Four spins coupled to three boson modes

X and Z are Pauli matrices, a string is a product of them, and a₁, a₂ and a₃ annihilate bosons. Enclose the lowest eigenvalue E₀ of
  (a) H = −Z₁Z₂ − X₁ − 4X₂ − X₃ − X₄ + 4a₁†a₁ + (a₁ + a₁†)(Z₁ + 2Z₃) + a₂†a₂ + (a₂ + a₂†)(−Z₁ + Z₄) + 4a₃†a₃ + (a₃ + a₃†)(Z₂ + Z₃)
  (b) H = −2Z₁Z₂ − 2X₁ − 4X₂ − 2X₃ − 4X₄ + 2a₁†a₁ + (a₁ + a₁†)(Z₁ + Z₃) + a₂†a₂ + (a₂ + a₂†)(Z₁ − Z₄) + a₃†a₃ + (a₃ + a₃†)(Z₂ + 2Z₃)
  (c) H = −2Z₁Z₂ − 3X₁ − 3X₂ − X₃ − 3X₄ + a₁†a₁ + (a₁ + a₁†)(Z₁ + 2Z₃) + 2a₂†a₂ + (a₂ + a₂†)(Z₁ + 2Z₄) + 4a₃†a₃ + (a₃ + a₃†)(Z₂ + 2Z₃)
  (d) H = Z₁Z₂ − 2X₁ − X₂ − 2X₃ − 3X₄ + a₁†a₁ + (a₁ + a₁†)(2Z₁ + 2Z₃) + 4a₂†a₂ + (a₂ + a₂†)(Z₁ + Z₄) + a₃†a₃ + (a₃ + a₃†)(Z₂ + Z₃)

Bounds are rounded outwards (lower ones down, upper ones up). Percentages come from the rounded numbers as printed.

(a) A mode of frequency ω that couples to a spin operator Q has ωa†a + (a + a†)Q = ω(a + Q/ω)†(a + Q/ω) − Q²/ω. The first term is nonnegative, and is dropped. Here Q²/ω is
  (Z₁ + 2Z₃)²/4 = 5/4 + Z₁Z₃, for a₁
  (−Z₁ + Z₄)²/1 = 2 − 2Z₁Z₄, for a₂
  (Z₂ + Z₃)²/4 = 1/2 + (1/2)Z₂Z₃, for a₃
so H ≥ −15/4 + K, with K = −Z₁Z₂ − X₁ − 4X₂ − X₃ − X₄ − Z₁Z₃ + 2Z₁Z₄ − (1/2)Z₂Z₃. On any set of mutually anticommuting strings P, Σ⟨P⟩² ≤ 1, because the operator Σ⟨P⟩P has the mean Σ⟨P⟩² and squares to that same number. These inequalities can be added with weights. The weighted sets
  2 × {Z₁Z₂, X₂}
  1 × {X₃, Z₁Z₃}
  1 × {X₂, Z₂Z₃}
  1 × {X₁, Z₁Z₄}
  1 × {X₄, Z₁Z₄}
add up to 2⟨Z₁Z₂⟩² + ⟨X₁⟩² + 3⟨X₂⟩² + ⟨X₃⟩² + ⟨X₄⟩² + ⟨Z₁Z₃⟩² + 2⟨Z₁Z₄⟩² + ⟨Z₂Z₃⟩² ≤ 6. By Cauchy–Schwarz, with each squared coupling divided by its coefficient in that sum,
  ⟨K⟩² ≤ 6·(1/2 + 1 + 16/3 + 1 + 1 + 1 + 4/2 + (1/4)/1) = 145/2,
so E₀ ≥ −15/4 − √290/2 ≥ −12.2647.

For an upper bound, give the spins (⟨Z⟩, ⟨X⟩) = (−0.96, 0.28), (−0.28, 0.96), (−0.96, 0.28), (0.96, 0.28), so that ⟨Q⟩ is −2.88 for a₁, 1.92 for a₂ and −1.24 for a₃. A coherent state with a = −⟨Q⟩/ω adds −⟨Q⟩²/ω, and ⟨H⟩ = −(−0.96)·(−0.28) − 0.28 − 4·0.96 − 0.28 − 0.28 − 0.25·8.2944 − 3.6864 − 0.25·1.5376 = −11.0932.

Hence −12.2647 ≤ E₀ ≤ −11.0932, a gap of 11% of the trial energy's depth below the mean over all spin states with no bosons (at 0).

(b) Here Q²/ω is
  (Z₁ + Z₃)²/2 = 1 + Z₁Z₃, for a₁
  (Z₁ − Z₄)²/1 = 2 − 2Z₁Z₄, for a₂
  (Z₂ + 2Z₃)²/1 = 5 + 4Z₂Z₃, for a₃
so H ≥ −8 + K, with K = −2Z₁Z₂ − 2X₁ − 4X₂ − 2X₃ − 4X₄ − Z₁Z₃ + 2Z₁Z₄ − 4Z₂Z₃. The weighted sets
  3 × {Z₁Z₂, X₁}
  2 × {X₃, Z₁Z₃}
  6 × {X₂, Z₂Z₃}
  1 × {X₃, Z₂Z₃}
  5 × {X₄, Z₁Z₄}
add up to 3⟨Z₁Z₂⟩² + 3⟨X₁⟩² + 6⟨X₂⟩² + 3⟨X₃⟩² + 5⟨X₄⟩² + 2⟨Z₁Z₃⟩² + 5⟨Z₁Z₄⟩² + 7⟨Z₂Z₃⟩² ≤ 17. By Cauchy–Schwarz,
  ⟨K⟩² ≤ 17·(4/3 + 4/3 + 16/6 + 4/3 + 16/5 + 1/2 + 4/5 + 16/7) = 9605/42,
so E₀ ≥ −23.1226.

For an upper bound, give the spins (⟨Z⟩, ⟨X⟩) = (0.96, 0.28), (0.8, 0.6), (0.96, 0.28), (−0.6, 0.8), so that ⟨Q⟩ is 1.92 for a₁, 1.56 for a₂ and 2.72 for a₃. Then ⟨H⟩ = −2·0.96·0.8 − 2·0.28 − 4·0.6 − 2·0.28 − 4·0.8 − 0.5·3.6864 − 2.4336 − 7.3984 = −19.9312.

Hence −23.1226 ≤ E₀ ≤ −19.9312, a gap of 16% of the trial energy's depth below the mean over all spin states with no bosons (at 0).

(c) Here Q²/ω is
  (Z₁ + 2Z₃)²/1 = 5 + 4Z₁Z₃, for a₁
  (Z₁ + 2Z₄)²/2 = 5/2 + 2Z₁Z₄, for a₂
  (Z₂ + 2Z₃)²/4 = 5/4 + Z₂Z₃, for a₃
so H ≥ −35/4 + K, with K = −2Z₁Z₂ − 3X₁ − 3X₂ − X₃ − 3X₄ − 4Z₁Z₃ − 2Z₁Z₄ − Z₂Z₃. The weighted sets
  4 × {Z₁Z₂, X₂}
  6 × {X₁, Z₁Z₃}
  2 × {X₃, Z₁Z₃}
  2 × {X₂, Z₂Z₃}
  5 × {X₄, Z₁Z₄}
add up to 4⟨Z₁Z₂⟩² + 6⟨X₁⟩² + 6⟨X₂⟩² + 2⟨X₃⟩² + 5⟨X₄⟩² + 8⟨Z₁Z₃⟩² + 5⟨Z₁Z₄⟩² + 2⟨Z₂Z₃⟩² ≤ 19. By Cauchy–Schwarz,
  ⟨K⟩² ≤ 19·(4/4 + 9/6 + 9/6 + 1/2 + 9/5 + 16/8 + 4/5 + 1/2) = 912/5,
so E₀ ≥ −22.2556.

For an upper bound, give the spins (⟨Z⟩, ⟨X⟩) = (−0.96, 0.28), (−0.8, 0.6), (−1, 0), (−0.8, 0.6), so that ⟨Q⟩ is −2.96 for a₁, −2.56 for a₂ and −2.8 for a₃. Then ⟨H⟩ = −2·(−0.96)·(−0.8) − 3·0.28 − 3·0.6 − 3·0.6 − 8.7616 − 0.5·6.5536 − 0.25·7.84 = −19.9744.

Hence −22.2556 ≤ E₀ ≤ −19.9744, a gap of 11% of the trial energy's depth below the mean over all spin states with no bosons (at 0).

(d) Here Q²/ω is
  (2Z₁ + 2Z₃)²/1 = 8 + 8Z₁Z₃, for a₁
  (Z₁ + Z₄)²/4 = 1/2 + (1/2)Z₁Z₄, for a₂
  (Z₂ + Z₃)²/1 = 2 + 2Z₂Z₃, for a₃
so H ≥ −21/2 + K, with K = Z₁Z₂ − 2X₁ − X₂ − 2X₃ − 3X₄ − 8Z₁Z₃ − (1/2)Z₁Z₄ − 2Z₂Z₃. The weighted sets
  1 × {Z₁Z₂, X₁}
  4 × {X₁, Z₁Z₃}
  4 × {X₃, Z₁Z₃}
  2 × {X₂, Z₂Z₃}
  3 × {X₄, Z₁Z₄}
add up to ⟨Z₁Z₂⟩² + 5⟨X₁⟩² + 2⟨X₂⟩² + 4⟨X₃⟩² + 3⟨X₄⟩² + 8⟨Z₁Z₃⟩² + 3⟨Z₁Z₄⟩² + 2⟨Z₂Z₃⟩² ≤ 14. By Cauchy–Schwarz,
  ⟨K⟩² ≤ 14·(1 + 4/5 + 1/2 + 4/4 + 9/3 + 64/8 + (1/4)/3 + 4/2) = 6881/30,
so E₀ ≥ −25.6449.

For an upper bound, give the spins (⟨Z⟩, ⟨X⟩) = (1, 0), (0.96, 0.28), (1, 0), (0.28, 0.96), so that ⟨Q⟩ is 4 for a₁, 1.28 for a₂ and 1.96 for a₃. Then ⟨H⟩ = 0.96 − 0.28 − 3·0.96 − 16 − 0.25·1.6384 − 3.8416 = −22.4512.

Hence −25.6449 ≤ E₀ ≤ −22.4512, a gap of 14% of the trial energy's depth below the mean over all spin states with no bosons (at 0).